The best order of 4 unequal ions in a linear harmonic trap

4 classical particles move on the x axis: 2 of kind A (charge q = 1, trap energy 0.5x² + 0.1x), 1 of kind B (charge q = 2, trap energy x² − 0.2x) and 1 of kind C (charge q = 3, trap energy 1.5x² − 0.3x). A pair at distance r adds qq′/r. Find the order in the ground state, and enclose its energy E₀.

Bounds, including the cost of other orders, are rounded outwards (lower ones down, upper ones up), and the closest rival's energy down and its slack up. Percentages come from the printed bounds.

In a fixed order each pair energy is convex in x′ − x, so it lies above its tangent at trial positions, a constant force qq′/r². The particles then decouple. With G the net force on one from the others and the linear term, minimizing kx²/2 − Gx, where k = q, gives E ≥ E_trial − Σ (kx − G)²/(2k) for that whole order. Take AACB at −2.07, −1.14, 0.1, 1.61. For each later particle, a row gives the distance, the pair energy and the force on that particle.
A₁ | 0.93, 1.07527, 1.156 | 2.17, 1.38249, 0.637 | 3.68, 0.54348, 0.148
A₂ | 1.24, 2.41935, 1.951 | 2.75, 0.72727, 0.264
C₃ | 1.51, 3.97351, 2.631
particle | G | kx | slack
A₁ | −2.041 | −2.07 | 0.00042
A₂ | −1.159 | −1.14 | 0.00018
C₃ | 0.257 | 0.3 | 0.00031
B₄ | 3.243 | 3.22 | 0.00013
The rows' pair energies sum to 3.00124 + 3.14662 + 3.97351, and the trap adds 4.72635. The minimum for AACB is therefore in [14.8466, 14.8478].

trial for AACB | lower | upper | gap/E₀
equal spacing 1.2 from −2.2, matched to the equilibrium | 12.9 | 15.3 | 16%
equilibrium rounded to 0.1 | 14.766 | 14.860 | 0.63%
equilibrium rounded to 0.01 | 14.8466 | 14.8478 | 0.0081%
equilibrium rounded to 0.001 | 14.847502 | 14.847516 | 9.4×10⁻⁵%

The closest rival, AABC, taken at −2.1, −1.2, −0.15, 1.3, has the unbalanced forces −0.02, 0.041, −0.014, −0.007, so it can't go below its energy less its slack, 15.054 − 0.002 = 15.052. Certifying all 12 orders at their equilibria, in interval arithmetic, took 0.02 s.
rank | order | spacings | E, at least
1 | AACB | 0.92, 1.24, 1.52 | 14.847513
2 | AABC | 0.91, 1.05, 1.45 | 15.054
3 | ACAB | 1.40, 1.15, 1.07 | 15.287
4 | ABCA | 1.20, 1.43, 1.32 | 15.358
5 | ABAC | 1.17, 0.98, 1.20 | 15.368
6 | ACBA | 1.40, 1.43, 1.12 | 15.382
7 | BACA | 1.03, 1.18, 1.31 | 15.847
8 | BAAC | 0.99, 0.76, 1.18 | 15.90
9 | CAAB | 1.12, 0.75, 1.04 | 16.10
10 | BCAA | 1.49, 1.15, 0.89 | 16.13
11 | CABA | 1.14, 1.00, 1.11 | 16.15
12 | CBAA | 1.42, 0.97, 0.87 | 16.37
The first equilibrium's energy is at most 14.847514. So 14.847513 ≤ E₀ ≤ 14.847514, and the ground state is AACB. Any other order costs at least 0.20 more, about 1.3% of E₀.